Free energy of a lattice gas with plaquette interactions

Each site of the infinite square lattice is empty (0) or occupied (1). Every 2×2 block has Boltzmann weight 2 with no particle or three particles; 1 with one particle, just an adjacent pair or just a diagonal pair; and is otherwise forbidden. Bound κ = lim Z^(1/N), where Z sums these weights on a rectangle of N sites with free boundaries. The free energy per site is −kT ln κ.

Bounds are rounded outwards (lower ones down, upper ones up), and the gaps between them come from the printed numbers.

Let λₙ and μₙ be the growth factors of Z per row on an open strip and on a cylinder, with rows of n sites. Building Z column by column instead uses a matrix S that is symmetric, because the weights are mirror symmetric. Rayleigh's principle for S, with half of a strip as trial vector, gives κ^(n−m) ≥ λₙ/λₘ for odd m < n, and tr Sⁿ gives κⁿ ≤ μₙ for even n (Calkin–Wilf).

Each growth factor is the top eigenvalue of a transfer matrix T. Rows equivalent under spatial symmetry form one class, as do those joined by a slash, which continue alike. Entry (i, j) sums the weights of all rows of class j that can follow one of class i. Rows that are forbidden, or that nothing can follow, are left out.

Strip of 1, on 0, 1: T = [1 1; 1 1], so λ₁ = 2.
Strip of 2, on 00, 01, 11: T = [2 2 1; 1 2 2; 1 4 0], so λ₂ = 5.
Cylinder of 2, joined both ways round, on 00, 01, 11: T = [4 2 1; 1 2 4; 1 8 0] has the characteristic factor x³ − 6x² − 27x + 114, so μ₂ ≈ 7.5778.
Strip of 3, on 000, 001, 010/101, 011, 111: T = [4 4 2 2 1; 2 3 2 3 2; 1 2 2 4 4; 1 3 4 4 0; 1 4 8 0 0] maps (11, 10, 11, 10, 11) to (137, 126, 137, 125, 139), so 137/11 ≤ λ₃ ≤ 139/11. Numerically, λ₃ ≈ 12.523.
Cylinder of 3, on 000, 001, 011, 111: T = [8 6 3 1; 2 4 5 4; 1 5 8 0; 1 12 0 0] maps (53, 38, 35, 34) to (791, 569, 523, 509), so 791/53 ≤ μ₃ ≤ 569/38. Numerically, μ₃ ≈ 14.952.
Strip of 4, on 0000, 0001, 0010, 0011, 0101, 0110, 0111, 1001, 1011, 1111: T = [8 8 4 4 2 1 2 2 2 1; 4 6 3 5 2 1 3 2 3 2; 2 3 3 5 2 2 6 1 3 4; 2 5 5 1 4 4 4 2 2 0; 1 2 2 4 2 2 8 1 4 8; 1 2 4 8 4 0 0 1 8 0; 1 3 6 4 8 0 0 2 8 0; 2 4 2 4 2 1 4 2 4 4; 1 3 3 2 4 4 8 2 4 0; 1 4 8 0 16 0 0 4 0 0] maps (20, 18, 18, 17, 20, 16, 19, 17, 18, 20) to (628, 568, 570, 527, 633, 505, 588, 534, 564, 624), so 588/19 ≤ λ₄ ≤ 570/18. Numerically, λ₄ ≈ 31.372.
Cylinder of 4, on 0000, 0001, 0011, 0101, 0111, 1111: T = [16 16 8 2 4 1; 4 9 10 2 9 4; 2 10 9 4 8 0; 1 4 8 2 16 16; 1 9 8 8 16 0; 1 16 0 32 0 0] maps (24, 19, 16, 26, 21, 28) to (980, 780, 654, 1064, 867, 1160), so 980/24 ≤ μ₄ ≤ 1160/28. Numerically, μ₄ ≈ 41.086.
Cylinder of 6, on 000000, 000001, 000011, 000101, 000111, 001001, 001011, 001111, 010101, 010111, 011011, 011111, 111111: T = [64 96 48 24 24 12 24 12 2 6 3 6 1; 16 44 44 17 37 8 28 26 2 11 5 17 4; 8 44 37 26 18 10 38 9 4 12 8 8 0; 4 17 26 11 37 5 28 44 2 17 8 44 16; 4 37 18 37 9 12 52 8 8 20 16 16 0; 4 16 20 10 24 6 28 32 2 16 9 40 16; 2 14 19 14 26 7 37 28 4 24 12 32 0; 2 26 9 44 8 16 56 16 16 32 0 0 0; 1 6 12 6 24 3 24 48 2 24 12 96 64; 1 11 12 17 20 8 48 32 8 48 16 64 0; 1 10 16 16 32 9 48 0 8 32 32 0 0; 1 17 8 44 16 20 64 0 32 64 0 0 0; 1 24 0 96 0 48 0 0 128 0 0 0 0] maps (55, 42, 35, 42, 38, 37, 35, 37, 57, 47, 32, 45, 57) to (13699, 10410, 8800, 10566, 9488, 9176, 8709, 9229, 14212, 11675, 7920, 11317, 14167), so 7920/32 ≤ μ₆ ≤ 10566/42. Numerically, μ₆ ≈ 249.52.

Each eigenvalue lies between a Rayleigh quotient and the largest ratio (Tv)ᵢ/vᵢ of a positive vector (Collatz–Wielandt), and what follows uses those enclosures unrounded, or the exact values. The table skips some odd n, takes the best m, and gives the least gap so far in ln κ over the estimated entropy, Δ ≈ 0.563 per site.
n | m | κ ≥ | κ ≤ | gap/Δ | time
2 | 1 | 2.5000 | 2.7528 | 17% | <0.01 s
3 | 1 | 2.5022 | – | 17% | <0.01 s
4 | 3 | 2.5051 | 2.5318 | 1.9% | <0.01 s
5 | 3 | 2.5052 | – | 1.9% | <0.01 s
6 | 5 | 2.5053 | 2.5092 | 0.28% | <0.01 s
8 | 7 | 2.50532 | 2.50598 | 0.047% | <0.01 s
10 | 9 | 2.50532 | 2.50546 | 0.0099% | 0.01 s
12 | 11 | 2.505330 | 2.505357 | 0.0019% | 0.03 s
14 | 13 | 2.5053304 | 2.5053363 | 0.00042% | 0.1 s
15 | 13 | 2.5053305 | – | 0.00041% | 0.1 s
16 | 13 | 2.5053305 | 2.5053319 | 9.9×10⁻⁵% | 0.8 s

Parity matters here: μ₃^(1/3) = 2.464 is below κ.

Altogether 0.91842066 ≤ ln κ ≤ 0.91842123. With all weights raised to the powers 1 ∓ 0.002, μ₁₆ gives κ ≤ 2.5035552 and κ ≤ 2.5071119. As ln κ is convex in that power, chords to κ ≥ 2.5053305 bound its slope, the mean log weight per site: 0.35443 ≤ ⟨ln w⟩ ≤ 0.35540. So the entropy has 0.56302 ≤ ln κ − ⟨ln w⟩ ≤ 0.56400.